The 3dδ level of NeN¹⁶⁺ at R = 0.3 bohr

An electron in ℝ³ has H = −½Δ − 10/r_A − 7/r_B in atomic units, with A and B fixed 0.3 apart. In ξ = (r_A+r_B)/0.3 and η = (r_B−r_A)/0.3, 3dδ has axial angular momentum m = 2, no node in ξ and no node in η. We enclose the 3dδ eigenvalue E.

Bounds are rounded outwards (lower ones down, upper ones up). Gaps and percentages come from the printed numbers, unless stated otherwise.

At R = 0 the level is the 3d state of charge 17, at −289/18. At large R, 3dδ becomes A's n = 3 parabolic state with n₁ = 0, n₂ = 0, at −50/9. The united-atom series −289/18 + (1156/81)R² estimates −14.77, without proof.

With E = −(200/9)p², 2r_Ar_B(H−E) splits into
X = −∂(ξ²−1)∂ + 4/(ξ²−1) + p²(ξ²−1) − 5.1ξ on ξ > 1 and Y = −∂(1−η²)∂ + 4/(1−η²) + p²(1−η²) − 0.9η on |η| < 1.
Let α be X's lowest eigenvalue, and β Y's lowest. Both grow with p, and they cancel at the p of 3dδ. So any p and λ with α ≥ λ ≥ −β prove E ≥ −(200/9)p², and the reverse inequalities prove the reverse.

For a lower bound take p = 0.825 and λ = −6.55, and put ν = 5.1/2p = 34/11 and x = 1.65(ξ−1). Expand in Laguerre functions, f = x e^(−x/2) Σ cₖLₖ⁽²⁾(x), whose squared norms go as the binomials C(k+2,2). X is the diagonal 3.3(k+3/2) − ν(ν−1) − 5.1, plus D†D with D = x d/dx + x/2 − 23/11, minus 3.3/(x+3.3). D†D is a sum of squares that link neighbouring k. The last term is −1 plus more squares, since f²x/(x+3.3) is the minimum of (f−d)² + xd²/3.3 over a second series d with coefficients dₖ. Dropping the squares that reach k ≥ 2 can only lower X + 6.55. It leaves a diagonal tail ≥ 5.53 and this form, exact in the proof and rounded here:
−1.063c₀² + 6.712c₁² + (1.091c₀ + 3c₁)² + (c₀ − d₀)² + 3(c₁ − d₁)² + 0.9091(d₀ − d₁)².
Gaussian elimination, here and below on the exact form, gives the pivots 1.91 (d₀), 0.603 (c₀), 3.10 (d₁), 0.907 (c₁). Each negative one counts an eigenvalue under λ, and with no negative pivot, α ≥ −6.55.

On series Σ (2l+1)uₗPₗ⁽²⁾(η) of associated Legendre functions, Y − 6.55 has the form Σ C(l+2,4)[(2l+1)(l²+l−7.45)uₗ² + 0.9(l+3)(uₗ−uₗ₊₁)² + 0.680625(l+3)(l+4)(uₗ−uₗ₊₂)²/(2l+3)]. Dropping the squares that reach l ≥ 6 leaves a tail ≥ 34.55 and this symmetric 4×4 band matrix:
l | diagonal | to l+1 | to l+2 | pivot
2 | 0.1670 | −4.5 | −2.917 | 0.167
3 | 206.6 | −27 | −15.88 | 85.3
4 | 1819 | −94.5 | – | 1637
5 | 8792 | – | – | 8781
With no negative pivot, β ≥ 6.55 and E ≥ −(200/9)(0.825)² ≥ −15.13.

For an upper bound keep every square, but set the coefficients with k ≥ 2 or l ≥ 6 to zero, which can only raise α and β. At p = 0.82, λ = −6.6 and ν = 255/82, X + 6.6 gives
−1.141c₀² + 6.418c₁² + (1.110c₀ + 3c₁)² + 3(0.1098c₁)² + (c₀ − d₀)² + 3(c₁ − d₁)² + 0.9146(d₀ − d₁)² + 3.659d₁²,
which is about −0.34 at (d₀, c₀, d₁, c₁) = (3, 5, 0, −1), so α < −6.6. Y − 6.6 gives Σ C(l+2,4)[(2l+1)(l²+l−7.5)uₗ² + 0.9(l+3)(uₗ−uₗ₊₁)² + 0.6724(l+3)(l+4)(uₗ−uₗ₊₂)²/(2l+3)], which is about −0.12 at (u₂, u₃, u₄, u₅) = (1, 0, 0, 0). So β < 6.6 and E < −14.94.

Keeping N Laguerre and L Legendre terms, and tuning p, gives these bounds on E. The spreads are the distances between the two bounds on α, and on β, at the true p.
N | L | α spread | β spread | lower | upper | gap/(−E) | time
0 | 0 | – | – | −19.7 | none | – | 7 ms
2 | 2 | 0.001 | 0.6 | −16.1 | −15.0 | 7.3% | 10 ms
2 | 4 | 0.001 | 4×10⁻⁵ | −15.0617 | −15.0594 | 0.015% | 10 ms
3 | 4 | 4×10⁻⁵ | 4×10⁻⁵ | −15.06032 | −15.06018 | 0.00093% | 9 ms
4 | 6 | 3×10⁻⁶ | 7×10⁻¹⁰ | −15.0602153 | −15.0602102 | 3.4×10⁻⁵% | 10 ms
5 | 6 | 4×10⁻⁷ | 7×10⁻¹⁰ | −15.06021243 | −15.06021178 | 4.3×10⁻⁶% | 8 ms
The first row, with no squares, solves 6p + 2.55/p − 6.5025/p² = 1. With long cuts but one whole group of squares omitted, the bound is −16.6 without 0.9(1−η) (10% too low), −16.1 without p²(1−η²) (6.9% too low), −16.02 without D†D (6.4% too low) and −15.91 without the differences of the dₖ (5.6% too low). The estimate −14.77 was 1.9% too high.

Uncertified, the eigenfunctions of X and Y for 3dδ have ⟨ξ⟩ = 3.527, ⟨ξ²⟩ = 14.19, ⟨η⟩ = 0.044 and ⟨η²⟩ = 0.147. So ⟨1/r_A⟩ = (20/3)(3.527 + 0.044)/(14.19 − 0.147) = 1.70, ⟨1/r_B⟩ = (20/3)(3.527 − 0.044)/(14.19 − 0.147) = 1.65. Their unrounded values give ⟨−½Δ⟩ = 13.5 and, by the virial theorem, dE/dR = 5.3.

Going through the united atom's n = 3 shell, cuts that reach a gap of 0.01% before rounding give:
level | ξ, η nodes | p | N | L | E
3sσ | 2, 0 | 0.75 | 6 | 4 | [−12.394, −12.392]
3pσ | 1, 1 | 0.90 | 4 | 5 | [−18.153, −18.151]
3pπ | 1, 0 | 0.79 | 4 | 4 | [−14.038, −14.036]
3dσ | 0, 2 | 0.89 | 3 | 6 | [−17.745, −17.743]
3dπ | 0, 1 | 0.86 | 3 | 5 | [−16.482, −16.480]
3dδ | 0, 0 | 0.82 | 3 | 4 | [−15.061, −15.060]
This proves 3pσ < 3dσ < 3dπ < 3dδ < 3pπ < 3sσ.